Testing the pair occupations of four fermion modes

Let pᵢ = ⟨nᵢ⟩ and pᵢⱼ = ⟨nᵢnⱼ⟩, in percent. Does any state, with any mixture of particle numbers, have these values?
  (a) p₁ = 44, p₂ = 54, p₃ = 52, p₄ = 46, p₁₂ = 6, p₁₃ = 26, p₁₄ = 24, p₂₃ = 26, p₂₄ = 10, p₃₄ = 26
  (b) p₁ = 72, p₂ = 46, p₃ = 58, p₄ = 68, p₁₂ = 18, p₁₃ = 44, p₁₄ = 40, p₂₃ = 32, p₂₄ = 46, p₃₄ = 42
  (c) p₁ = 55, p₂ = 40, p₃ = 35, p₄ = 70, p₁₂ = 30, p₁₃ = 15, p₁₄ = 35, p₂₃ = 25, p₂₄ = 40, p₃₄ = 25
  (d) p₁ = 44, p₂ = 36, p₃ = 50, p₄ = 74, p₁₂ = 32, p₁₃ = 14, p₁₄ = 32, p₂₃ = 18, p₂₄ = 36, p₃₄ = 36

(a) A two-body density matrix must obey the N-representability conditions D, G and Q. Their diagonal parts say that a pair's four outcomes have nonnegative probabilities, pᵢⱼ, pᵢ − pᵢⱼ, pⱼ − pᵢⱼ and 100 − pᵢ − pⱼ + pᵢⱼ:
modes | both | first only | second only | neither
1 2 | 6 | 38 | 48 | 8
1 3 | 26 | 18 | 26 | 30
1 4 | 24 | 20 | 22 | 34
2 3 | 26 | 28 | 26 | 20
2 4 | 10 | 44 | 36 | 10
3 4 | 26 | 26 | 20 | 28
For three modes, the unknown ⟨nᵢnⱼnₖ⟩ cancels between opposite outcomes. All three agree with probability 100 − pᵢ − pⱼ − pₖ + pᵢⱼ + pᵢₖ + pⱼₖ (the T1 condition), and i alone differs with pᵢ − pᵢⱼ − pᵢₖ + pⱼₖ (T2):
modes | agree | each alone differs
1 2 3 | 8 | 38, 48, 6
1 2 4 | −4 | 24, 62, 18
1 3 4 | 34 | 20, 24, 22
2 3 4 | 10 | 44, 10, 36

The negative entry for modes 1, 2 and 4 rules them out. In another form, X = n₁ + n₂ + n₄ − 1 is a whole number, so X(X − 1)/2 ≥ 0. As n² = n, its mean in percent would be
  100 − p₁ − p₂ − p₄ + p₁₂ + p₁₄ + p₂₄ = 100 − 44 − 54 − 46 + 6 + 24 + 10 = −4,
so no state has these values.

(b) For pairs:
modes | both | first only | second only | neither
1 2 | 18 | 54 | 28 | 0
1 3 | 44 | 28 | 14 | 14
1 4 | 40 | 32 | 28 | 0
2 3 | 32 | 14 | 26 | 28
2 4 | 46 | 0 | 22 | 32
3 4 | 42 | 16 | 26 | 16
For triples:
modes | agree | each alone differs
1 2 3 | 18 | 42, 40, 0
1 2 4 | 18 | 60, 22, 0
1 3 4 | 28 | 30, 12, 30
2 3 4 | 48 | 10, 30, 12

All pass, and a mixture of occupations has these values: 14% 0101, 14% 0111, 16% 1000, 12% 1001, 16% 1010, 10% 1011, 18% 1111.

(c) For pairs:
modes | both | first only | second only | neither
1 2 | 30 | 25 | 10 | 35
1 3 | 15 | 40 | 20 | 25
1 4 | 35 | 20 | 35 | 10
2 3 | 25 | 15 | 10 | 50
2 4 | 40 | 0 | 30 | 30
3 4 | 25 | 10 | 45 | 20
For triples:
modes | agree | each alone differs
1 2 3 | 40 | 35, 0, 25
1 2 4 | 40 | 30, 5, 25
1 3 4 | 15 | 30, 30, 25
2 3 4 | 45 | 0, 25, 30

All pass, and a mixture of occupations has these values: 25% 0001, 10% 0010, 10% 0111, 20% 1000, 5% 1001, 15% 1101, 15% 1111.

(d) For pairs:
modes | both | first only | second only | neither
1 2 | 32 | 12 | 4 | 52
1 3 | 14 | 30 | 36 | 20
1 4 | 32 | 12 | 42 | 14
2 3 | 18 | 18 | 32 | 32
2 4 | 36 | 0 | 38 | 26
3 4 | 36 | 14 | 38 | 12
For triples:
modes | agree | each alone differs
1 2 3 | 34 | 16, 0, 50
1 2 4 | 46 | 16, 0, 38
1 3 4 | 14 | 34, 32, 20
2 3 4 | 30 | 18, 32, 20

All pass, and a mixture of occupations has these values: 20% 0001, 14% 0010, 18% 0011, 4% 0111, 12% 1000, 18% 1101, 14% 1111.